Anticommutation bounds for the Kitaev–Ising model on a 10-site fragment of the square lattice

With Pauli matrices X, Y, Z on 10 sites, H is the sum of
−ZᵢZⱼ − XᵢXⱼ on i–j = 1–3, 2–7, 4–5, 6–10, 8–9
−ZᵢZⱼ − YᵢYⱼ on i–j = 3–4, 5–9, 6–7
−2ZᵢZⱼ on i–j = 4–8, 5–6, 9–10
Bound its lowest eigenvalue E₀.

Bounds, including those on the stars' eigenvalues, are rounded outwards (lower ones down, upper ones up). Percentages come from the printed bounds.

The 19 terms alone give E₀ ≥ −16×1 − 3×2 = −22. If strings P anticommute in pairs, (Σ cP)² = Σ c². Split H into such groups, and add up their minima:
  −X₁X₃ − Z₃Z₄ ≥ −√2
  −X₂X₇ − Z₆Z₇ ≥ −√2
  −X₄X₅ − Y₃Y₄ − 2Z₄Z₈ ≥ −√6
  −X₆X₁₀ − Y₆Y₇ − 2Z₅Z₆ ≥ −√6
  −X₈X₉ − Y₅Y₉ − 2Z₉Z₁₀ ≥ −√6
  the 6 terms left, one by one, ≥ −6
So E₀ ≥ −6×1 − 2×√2 − 3×√6 ≥ −16.177.

Halving some terms between two groups does better:
  −Z₁Z₃ − 0.5Y₃Y₄ ≥ −√1.25
  −X₁X₃ − Z₃Z₄ ≥ −√2
  −Z₂Z₇ − 0.5Y₆Y₇ ≥ −√1.25
  −X₂X₇ − Z₆Z₇ ≥ −√2
  −Z₄Z₅ − 0.5Y₅Y₉ ≥ −√1.25
  −0.5X₄X₅ − 0.5Y₃Y₄ − 2Z₄Z₈ ≥ −√4.5
  −0.5X₄X₅ − Z₅Z₉ ≥ −√1.25
  −Z₆Z₁₀ ≥ −1
  −X₆X₁₀ − 0.5Y₆Y₇ − 2Z₅Z₆ ≥ −√5.25
  −Z₈Z₉ ≥ −1
  −X₈X₉ − 0.5Y₅Y₉ − 2Z₉Z₁₀ ≥ −√5.25
So E₀ ≥ −4×√1.25 − 2×√2 − √4.5 − 2×1 − 2×√5.25 ≥ −16.005.

Or split H into stars, each with half of each of one site's bonds. Their lowest eigenvalues are at least −1 for {1,2}, −1.367 for {3,7}, −2.159 for {4,5,6,9} and −1.619 for {8,10}, so E₀ ≥ −16.608.

From above, take a stabilizer state with Z₁Z₃ = Z₂Z₇ = Z₄Z₅ = Z₆Z₁₀ = Z₈Z₉ = Z₃Z₄ = Z₅Z₉ = Z₆Z₇ = Z₅Z₆ = +1. Then Z₄Z₈ = Z₄Z₅·Z₈Z₉·Z₅Z₉ = +1 and Z₉Z₁₀ = Z₆Z₁₀·Z₅Z₉·Z₅Z₆ = +1. The other 8 terms average 0, as each anticommutes with one of these (X₁X₃ with Z₃Z₄, X₂X₇ with Z₆Z₇, X₄X₅ with Z₃Z₄, X₆X₁₀ with Z₆Z₇, X₈X₉ with Z₅Z₉, Y₃Y₄ with Z₁Z₃, Y₅Y₉ with Z₄Z₅, Y₆Y₇ with Z₂Z₇). So E₀ ≤ −3×2 − 8×1 = −14.

Diagonalization certifies −15.46051 ≤ E₀ ≤ −15.46050. Relative to that upper bound, the groups are 3.5% off, the stars 7.4% and the stabilizer state 9.4%. A moment bound minimizes ⟨H⟩ requiring only ⟨O†O⟩ ≥ 0, for O in the span of 1 and:
  the 30 single Paulis (87 moments after symmetry): no gain over −22
  the 19 terms, knowing only which anticommute (Lovász): E₀ ≥ −15.835, 2.4% off
  the terms, with their true products (156 moments): E₀ ≥ −15.808, 2.2% off
  + all strings on a site or bond (566 moments, 0.2 s): E₀ ≥ −15.607, 0.95% off
  + products of touching terms (979 moments, 0.5 s): E₀ ≥ −15.4697, 0.060% off
  + products of any two terms (2709 moments, 9 s): E₀ ≥ −15.46058, <0.001% off

Uncertified means of each type of term:
term | Lovász | last relaxation | a ground state
ZZ on 1–3, 2–7, 4–5, … | 0.968 | 0.975 | 0.975
XX | 0.514 | 0.424 | 0.424
ZZ on 3–4, 5–9, 6–7 | 0.782 | 0.773 | 0.773
YY | 0.253 | 0.198 | 0.198
ZZ on 4–8, 5–6, 9–10 | 0.887 | 0.926 | 0.926